A trion with unlike holes: a lower bound from the local energy, built term by term

Particles 1, 2 and 3 move with masses 10, 12.5 and 1 and charges 1, 1 and −1, and their centre of mass is at rest. The distances of 1 and 2 from 3 are a and b, and from each other u. Throughout, ∇² stands for Σ∇ᵢ²/mᵢ and ∇f·∇g for Σ∇ᵢf·∇ᵢg/mᵢ, summed over the moving particles. E is the ground-state energy. In units with ħ = 1, in which the Coulomb energy of unit charges at unit distance is 1,
  H = −∇²/2 + V, with V = −1/a − 1/b + 1/u.
A large variational calculation gives E ≈ −0.508115 (computed), and the continuum starts at −25/54. The task is to prove a lower bound without a basis set.

The configurations are |a − b| ≤ u ≤ a + b. The cosines of the triangle's angles at 1, 2 and 3 are c₁ = (a² + u² − b²)/(2au), c₂ = (b² + u² − a²)/(2bu) and c = (a² + b² − u²)/(2ab). The lowest state is unique and has no nodes, so it is a function of a, b and u. With Δ = ∇²,
  |∇a|² = 11/10, |∇b|² = 27/25, |∇u|² = 9/50, ∇a·∇b = c, ∇a·∇u = c₁/10, ∇b·∇u = 2c₂/25, Δa = 11/(5a), Δb = 54/(25b), Δu = 9/(25u).

The local energy of φ = exp(−S) is
  W = Hφ/φ = V + ΔS/2 − |∇S|²/2.
For any state ψ of this form, integration by parts gives ⟨ψ|H − W|ψ⟩ = ∫|∇ψ − ψ∇φ/φ|²/2 ≥ 0, so E ≥ inf W (Barta's inequality). Here S must be finite inside the region. It may have cusps, but no kink across a surface, which would add a delta function to W. W is concave in the coefficients of S, so optimizing them is a convex problem with one constraint for each configuration, and only a few constraints are active. Adding a multiple of f to S changes W at the rate Δf/2 − ∇S·∇f. It can raise the best bound by at most its coefficient times the sum of these rates, weighted by the active constraints' Lagrange multipliers. Limits are for ε → 0⁺. Where W diverges, the constraint is that its leading coefficient is not negative, and the rates are those of that coefficient. The rates use the printed coefficients. Multipliers and optimized values are only computed. The multipliers add up to 1, apart from those where W diverges, and negligible ones are left out. “Proved” means that W ≥ the bound, with its denominators cleared, was verified rigorously for all configurations by Bernstein subdivision. Proved bounds are rounded down, and the gaps and their percentages come from the bounds and E as printed.

Start with S = αa + βb + γu, for which
  W = (11α − 10)/(10a) + (27β − 25)/(25b) + (9γ + 50)/(50u) − 11α²/20 − 27β²/50 − 9γ²/100 − αβc − αγc₁/10 − 2βγc₂/25.
With γ = 0, β = 0.93 and α = 0.91, E ≥ −1.77 is proved, which leaves a gap of 1.3 to the computed E.
At the optimum, the active constraints are:
  (1) a = 1/ε + 2, b = 2, u = 1/ε (particle 1 far away, in line on the same side of 3): W → −0.55α² − αβ − 0.1αγ − 0.54β² + 0.08βγ − 0.09γ² + 0.54β − 0.5, multiplier 0.5
  (2) a = 2, b = 1/ε + 2, u = 1/ε (particle 2 far away, in line on the same side of 3): W → −0.55α² − αβ + 0.1αγ − 0.54β² − 0.08βγ − 0.09γ² + 0.55α − 0.5, multiplier 0.5
  (3) a = 2 + ε, b = ε, u = 2 (particle 2 at 3, in line on the same side of 3): εW → 1.08β − 1, multiplier 1.5
  (4) a = ε, b = 2 + ε, u = 2 (particle 1 at 3, in line on the same side of 3): εW → 1.1α − 1, multiplier 1.5
Constraint (1) lies on a = 1/ε + ℓ, b = ℓ, u = 1/ε for some ℓ, where
  W → (27β − 25)/(25ℓ) − 9(5α/9 − 4β/9 + γ)²/100 − 47(α + β)²/90.

Each new term comes from a scan of simple ones, with constants sized from the variational wave function. Every candidate in turn is added, with all the coefficients roughly optimized, and one is picked by how much of the gap it closes, with a penalty for a long Δf. The other candidates shown are sampled afterwards, favouring those that gain, but leaving out any that beat it or nearly tie. Pairs of the candidates shown are tried too, though some may be skipped. A pair is kept only if it looks clearly better than those tried that include the term picked and have no tiny coefficient. The search also tries dropping a term that it added earlier, or changing any constant in it. These tries are reported only when they are adopted.

Round 1. About 170 candidates are tried for a term δf, including these:
  f = ln(5 + b), Δf = 54/(25b(5 + b)) − 27/(25(5 + b)²).
  f = ln(10 + (b − u)²), Δf = 108(b − u)/(25b(10 + (b − u)²)) − 18(b − u)/(25u(10 + (b − u)²)) + (63 − 8c₂)/(25(10 + (b − u)²)) + 2(8c₂ − 63)(b − u)²/(25(10 + (b − u)²)²).
  f = ab/(a + b), Δf = (54a⁴ + 50a³b + 50ab³ − 50abu² + 55b⁴)/(25ab(a + b)³).
  f = a²/(b + u), Δf = 33/(5(b + u)) − 54a²/(25b(b + u)²) − 9a²/(25u(b + u)²) − 2a(10c + c₁)/(5(b + u)²) + a²(63 + 8c₂)/(25(b + u)³).
With all the coefficients optimized again:
  f | rates at (1), (2), (3), (4) | weighted sum | best δ | bound
  ln(5 + b) | −0.21, 0, 0.22, 0 | 0.23 | no gain (meaning under about 1% of what is left to gain)
  ln(10 + (b − u)²) | 0, −0.52, −0.31, 0 | −0.73 | no gain
  ab/(a + b) | −1.4, −1.4, 1.1, 1.1 | 1.9 | 0.25 | −1.33
  a²/(b + u) | −2.5, 0, −1.1, 0 | −2.9 | −0.17 | −1.52
Some of their pairs, including the one that looked best, as δf + ηg:
  f | g | best δ, η | bound
  ln(10 + (b − u)²) | ab/(a + b) | −0.032, 0.25 | −1.33
  ln(5 + b) | a²/(b + u) | 5.1, −0.41 | −0.82
  ln(5 + b) | ab/(a + b) | 7.6, 0.44 | −1.30
  ab/(a + b) | a²/(b + u) | 0.25, −0.0068 | −1.32
Keep ln(5 + b) and a²/(b + u), so that S = αa + βb + γu + δ ln(5 + b) + ηa²/(b + u).
With η = −0.4, δ = 5.2, γ = 0.4, β = −0.18 and α = 1.02, E ≥ −0.83 is proved, which leaves a gap of 0.32.
At the optimum, the active constraints are:
  (1) a = 0.53, b = 2.76, u = 2.23 (in line on the same side of 3): multiplier 0.57
  (2) a = 1/ε + 1.3, b = 1.3, u = 1/ε (particle 1 far away, in line on the same side of 3): multiplier 0.25
  (3) a = 1/ε, b = 1/ε², u = 1/ε² + 1/ε (both far away, in line on opposite sides of 3): W → −0.55α² + αβ − 0.1αγ − 0.54β² − 0.08βγ − 0.09γ², multiplier 0.18
  (4) a = ε, b = 0.42ε, u = 1.42ε (both at 3, in line on opposite sides of 3): the coefficient of 1/ε in W, multiplier 0.21

Round 2. Try other constants in the term ln(5 + b), written as ln(k + b):
  k = 1: −0.77
  k = 2: −0.75
  k = 10: −0.93
Keep k = 2, so that S = αa + βb + γu + δ ln(2 + b) + ηa²/(b + u).
With η = −0.43, δ = 1.7, γ = 0.2, β = 0.05 and α = 1.03, E ≥ −0.76 is proved, which leaves a gap of 0.25.
At the optimum, the active constraints are:
  (1) a = 1.87, b = 0.66, u = 1.97 (89° apart as seen from 3): multiplier 0.55
  (2) a = 0.59, b = 2.87, u = 2.28 (in line on the same side of 3): multiplier 0.31
  (3) a = 1/ε + 1.1, b = 1.1, u = 1/ε (particle 1 far away, in line on the same side of 3): multiplier 0.14

Round 3. About 170 candidates are tried for a term ζf, including these:
  f = 1/(2 + a + b), Δf = −11/(5a(2 + a + b)²) − 54/(25b(2 + a + b)²) + (109 + 100c)/(25(2 + a + b)³).
  f = ln(20 + b + u), Δf = 54/(25b(20 + b + u)) + 9/(25u(20 + b + u)) − (63 + 8c₂)/(50(20 + b + u)²).
  f = u²/(a + b), Δf = 27/(25(a + b)) − 11u²/(5a(a + b)²) − 54u²/(25b(a + b)²) − 2u(5c₁ + 4c₂)/(25(a + b)²) + u²(109 + 100c)/(25(a + b)³).
  f = (a − b)²/(1 + u), Δf = 22(a − b)/(5a(1 + u)) − 108(a − b)/(25b(1 + u)) + (109 − 100c)/(25(1 + u)) − 9(a − b)²/(25u(1 + u)²) + 2(4c₂ − 5c₁)(a − b)/(25(1 + u)²) + 9(a − b)²/(25(1 + u)³).
  f = au/(2 + a + u), Δf = 9a/(25u(2 + a + u)) + 11u/(5a(2 + a + u)) + c₁/(5(2 + a + u)) − a(18 + 5c₁)/(25(2 + a + u)²) − u(22 + c₁)/(5(2 + a + u)²) + 2au(32 + 5c₁)/(25(2 + a + u)³).
  f = ln(5 + b + u), Δf = 54/(25b(5 + b + u)) + 9/(25u(5 + b + u)) − (63 + 8c₂)/(50(5 + b + u)²).
  f = a²/(2 + b + u)², Δf = 33/(5(2 + b + u)²) − 108a²/(25b(2 + b + u)³) − 18a²/(25u(2 + b + u)³) − 4a(10c + c₁)/(5(2 + b + u)³) + 3a²(63 + 8c₂)/(25(2 + b + u)⁴).
With all the coefficients optimized again:
  f | rates at (1), (2), (3) | weighted sum | best ζ | bound
  1/(2 + a + b) | −0.011, 0.044, 0 | 0.0076 | no gain
  ln(20 + b + u) | 0.025, −0.037, 0 | 0.0023 | no gain
  u²/(a + b) | 0.029, 0.96, 1.4 | 0.51 | 0.16 | −0.710
  (a − b)²/(1 + u) | 0.26, −2.1, −2.0 | −0.79 | −0.086 | −0.693
  au/(2 + a + u) | −0.035, 0.088, −0.33 | −0.038 | −0.24 | −0.744
  ln(5 + b + u) | 0.066, −0.096, 0 | 0.0065 | 0.81 | −0.750
  a²/(2 + b + u)² | 0.043, 0.029, 0 | 0.033 | 0.14 | −0.749
Keep (a − b)²/(1 + u), so that S = αa + βb + γu + δ ln(2 + b) + ηa²/(b + u) + ζ(a − b)²/(1 + u).
With ζ = −0.09, η = −0.31, δ = 1.3, γ = 0.08, β = 0.23 and α = 0.91, E ≥ −0.695 is proved, which leaves a gap of 0.19.
At the optimum, the active constraints are:
  (1) a = 2.18, b = 0.81, u = 2.21 (81° apart as seen from 3): multiplier 0.748
  (2) a = 1/ε, b = 1/ε² + 1/ε, u = 1/ε² (both far away, in line on the same side of 3): W → −0.55α² − αβ + 0.1αγ + 0.1αζ − 0.54β² − 0.08βγ − 0.08βζ − 0.09γ² − 0.18γζ − 0.09ζ², multiplier 0.11
  (3) a = 1/ε + 1.4, b = 1.4, u = 1/ε (particle 1 far away, in line on the same side of 3): multiplier 0.09
  (4) a = 0.74, b = 3.47, u = 2.73 (in line on the same side of 3): multiplier 0.05
  (5) a = 0.28, b = 0.13, u = 0.41 (in line on opposite sides of 3): multiplier 0.002
  (6) a = ε², b = ε + ε², u = ε (both at 3, in line on the same side of 3): ε²W → 1.1α − 1, multiplier 0.27

Round 4. About 170 candidates are tried for a term κf, including these:
  f = ln(3 + a + b + u), Δf = 11/(5a(3 + a + b + u)) + 54/(25b(3 + a + b + u)) + 9/(25u(3 + a + b + u)) − (59 + 50c + 5c₁ + 4c₂)/(25(3 + a + b + u)²).
  f = ln(3 + u²), Δf = 27/(25(3 + u²)) − 18u²/(25(3 + u²)²).
  f = a(b − u)/(5 + b + u).
  f = u²/(a + b).
  f = ln(2 + a + u), Δf = 11/(5a(2 + a + u)) + 9/(25u(2 + a + u)) − (32 + 5c₁)/(25(2 + a + u)²).
With all the coefficients optimized again:
  f | rates at (1), (2), (3), (4), (5), (6) | weighted sum | best κ | bound
  ln(3 + a + b + u) | −0.0011, 0, 0, −0.11, 3.2, 0.37 | 0.10 | 1.5 | −0.604
  ln(3 + u²) | −0.015, 0, 0, 0.051, 0.12, 0 | −0.0084 | −0.37 | −0.691
  a(b − u)/(5 + b + u) | 0.077, 0, 0.29, 0.023, −0.026, 0 | 0.085 | 0.078 | −0.689
  u²/(a + b) | 0.33, 2.5, 1.7, 1.0, −12, −1.1 | 0.40 | 0.024 | −0.689
  ln(2 + a + u) | −0.033, 0, 0, 0.020, 1.6, 0.55 | 0.13 | 0.72 | −0.631
Keep ln(3 + a + b + u), so that S = αa + βb + γu + δ ln(2 + b) + ηa²/(b + u) + ζ(a − b)²/(1 + u) + κ ln(3 + a + b + u).
With κ = 1.5, ζ = −0.25, η = 0.01, δ = −0.1, γ = 0.03, β = 0.5 and α = 0.45, E ≥ −0.608 is proved, which leaves a gap of 0.10.
At the optimum, the active constraints are:
  (1) a = 0.9, b = 2.37, u = 2.25 (71° apart as seen from 3): multiplier 0.667
  (2) a = 2.37, b = 0.81, u = 2.2 (68° apart as seen from 3): multiplier 0.33
  (3) a = 1/ε², b = 1/ε, u = 1/ε² + 1/ε (both far away, in line on opposite sides of 3): multiplier 0.003
  (4) a = ε + ε², b = ε², u = ε (both at 3, in line on the same side of 3): ε²W → 1.08β + 0.54δ − 1.08η + 0.36κ − 1, multiplier 0.098
  (5) a = 1/ε + ε, b = ε, u = 1/ε (particle 2 at 3, particle 1 far away, in line on the same side of 3): εW → 1.08β + 0.54δ − 2.16ζ − 1.08η − 1, multiplier 0.0044

Round 5. The term ln(2 + b) now adds little, as the others alone can reach −0.606.
Drop it, so that S = αa + βb + γu + ηa²/(b + u) + ζ(a − b)²/(1 + u) + κ ln(3 + a + b + u).
With κ = 1.4, ζ = −0.25, η = 0.01, γ = 0.03, β = 0.48 and α = 0.45, E ≥ −0.608 is proved, which leaves a gap of 0.10.
At the optimum, the active constraints are:
  (1) a = 2.42, b = 0.88, u = 2.26 (69° apart as seen from 3): multiplier 0.65
  (2) a = 0.83, b = 2.32, u = 2.19 (71° apart as seen from 3): multiplier 0.35
  (3) a = ε², b = ε + ε², u = ε (both at 3, in line on the same side of 3): ε²W → 1.1α + 11κ/30 − 1, multiplier 0.094

Round 6. About 160 candidates are tried for a term δf, including these:
  f = a(b − u)/(5 + b + u).
  f = u²/(2 + a + b)², Δf = 27/(25(2 + a + b)²) − 22u²/(5a(2 + a + b)³) − 108u²/(25b(2 + a + b)³) − 4u(5c₁ + 4c₂)/(25(2 + a + b)³) + 3u²(109 + 100c)/(25(2 + a + b)⁴).
  f = a(b − u)/(2 + b + u).
  f = u²/(a + b).
With all the coefficients optimized again:
  f | rates at (1), (2), (3) | weighted sum | best δ | bound
  a(b − u)/(5 + b + u) | 0.10, 0.0046, 0 | 0.067 | 0.022 | −0.604
  u²/(2 + a + b)² | 0.068, 0.063, 0 | 0.066 | 0.50 | −0.575
  a(b − u)/(2 + b + u) | 0.13, 0.0014, 0 | 0.085 | 0.021 | −0.604
  u²/(a + b) | 0.51, 0.48, −1.1 | 0.40 | 0.076 | −0.582
Keep u²/(2 + a + b)², so that S = αa + βb + γu + ηa²/(b + u) + ζ(a − b)²/(1 + u) + κ ln(3 + a + b + u) + δu²/(2 + a + b)².
With δ = 0.5, κ = 1.2, ζ = −0.247, η = 0, γ = −0.03, β = 0.53 and α = 0.51, E ≥ −0.578 is proved, which leaves a gap of 0.070.

So far, S = 0.51a + 0.53b − 0.03u − 0.247(a − b)²/(1 + u) + 1.2 ln(3 + a + b + u) + 0.5u²/(2 + a + b)²
gives E ≥ −0.578. The gap is 5.5% of the first one, and 150% of the binding energy. Optimized, all the terms give −0.575, and leaving out one that was added earlier would give:
  without a²/(b + u): −0.575
  without (a − b)²/(1 + u): −0.96
  without ln(3 + a + b + u): −1.51

The search went further. Those steps are left out, as each gained little or was not proved, but they did lead to a better bound. The best one proved is E ≥ −0.57, which leaves a gap of 0.062, and comes from
  S = 0.475a + 0.5b − 0.6u − 0.25(a − b)²/(1 + u) + 1.4 ln(3 + a + b + u) + 0.4u²/(2 + a + b)² + 4 ln(30 + u²).